2 + 6 unequal charges on the sphere S² with the Riesz repulsion 1/r²

8 classical particles lie on the unit sphere in ℝ³: 2 of kind A with charge q = 1 and 6 of kind B with charge q = 2. A pair at chord distance r has the energy qq′ times 1/r². Enclose the lowest total energy E₀.

Bounds are rounded outwards (lower ones down, upper ones up). Unless stated otherwise, gaps come from the printed bounds.

With t = x·y = 1 − r²/2, two unit charges have f(t) = 1/(2 − 2t). The zonal polynomials of S² are P₁ = t, P₂ = (3t² − 1)/2, P₃ = (5t³ − 3t)/2, P₄ = (35t⁴ − 30t² + 3)/8, … By the addition theorem, Σ_ij z_i z_j P_k(t_ij) ≥ 0 for any weights z.

First take z = q. Then any h = Σ c_k P_k ≤ f with c₁, c₂, … ≥ 0 gives E₀ ≥ [196c₀ − 26h(1)]/2, as Σq = 14 and Σq² = 26. That is the Delsarte–Yudin problem for M = 98/13 ≈ 7.538 equal particles. If their low multipoles vanished, a particle's partners would have Σ t^j = M⟨t^j⟩ − 1, with the uniform average ⟨t^j⟩, that is −1, 1.5128, −1, 0.5077, … The best h of degree m touches f at the nodes t of their Gauss or Radau rule, with weights w, and proves 13 Σ w f. The table uses the unrounded t and w.
m | t (w) | f(t) | lower bound
1 | −0.153 (6.54) | 0.4337 | 36.86
2 | −1 (1.47), 0.093 (5.07) | 0.2500, 0.5510 | 41.08
3 | −0.757 (2.38), 0.192 (4.16) | 0.2846, 0.6184 | 42.260

A single h touches f at the same t for all pairs, whatever their charges. Instead give pairs of the kinds a and b their own h_ab = c_ab + Σ G_k[a, b] P_k ≤ f. If the matrices G_k are positive semidefinite, each multipole term T_k = ½ Σ_ij q_i q_j G_k[a_i, a_j] P_k(t_ij) is nonnegative, and E is a constant plus Σ_pairs qq′(f − h_ab) + Σ T_k. A certificate of degree 3, checked in interval arithmetic, is
h_AA = 0.73928 + 0.9257 P₁ + 0.6228 P₂ + 0.2844 P₃
h_AB = 0.70254 + 0.7753 P₁ + 0.4455 P₂ + 0.1534 P₃
h_BB = 0.65725 + 0.6494 P₁ + 0.3187 P₂ + 0.0828 P₃
The G_k pass an exact positivity test, with determinants 5.9×10⁻⁵, 1.6×10⁻⁵, 1.7×10⁻⁵. The constant is qq′c_ab for each pair, less ½q² Σ_k G_k[a, a] for each particle:
E₀ ≥ 1 × 0.73928 + 24 × 0.70254 + 60 × 0.65725 − 1 × 1.8329 − 12 × 1.0509 = 42.59154.

Semidefinite programs give the best certificates. The middle columns are the dual optimum's nearest shell with at least 0.05 partners, as t (partners), and are uncertified.
degree | A around A | A around B | B around B | lower bound | seconds
1 | −0.017 (1) | −0.095 (2) | −0.178 (5) | 36.91 | 0.05
2 | −1 (1) | 0.183 (1.69) | 0.051 (3.81) | 41.23 | 0.07
3 | 0.491 (0.15) | 0.328 (1.26) | 0.128 (3.27) | 42.593 | 0.1
4 | 0.491 (0.15) | 0.328 (1.26) | 0.128 (3.27) | 42.593 | 0.1
7 | 0.496 (0.09) | 0.325 (1.28) | 0.137 (3.17) | 42.616 | 0.3
14 | 0.496 (0.09) | 0.325 (1.28) | 0.137 (3.17) | 42.616 | 0.6

The best of 800 numerical descents (point group C2v) has its nearest pairs in these ranges (up to four in a row).
pairs | t (partners) | energy of all such pairs
A around A | 0.44 (1) | 0.892
A around B | 0.39 to 0.35 (1), −0.66 (1) | 13.050
B around B | 0.25 to 0.2 (1), 0.12 (1.33), −0.07 (1.33), −0.66 (0.33) | 28.844
So 42.616 ≤ E₀ ≤ 42.786. Relative to the upper bound, the gap is 1.2% with a single h of degree 3, and with matrices 14% at degree 1, 3.6% at 2, 0.45% at 3, 0.45% at 4, 0.40% at 7 and 0.40% at 14.

From unrounded values, the last gap comes from f − h on BB pairs (43%), T₂ (19%), f − h on AB pairs (13%), T₇ (12%) and other terms, each no larger (13% in all). In the degree-14 certificate, the top eigenvectors of G₁, G₂, …, times the charges, weight a B 1.67, 1.45, 1.03 times as much as an A, against the charge ratio 2.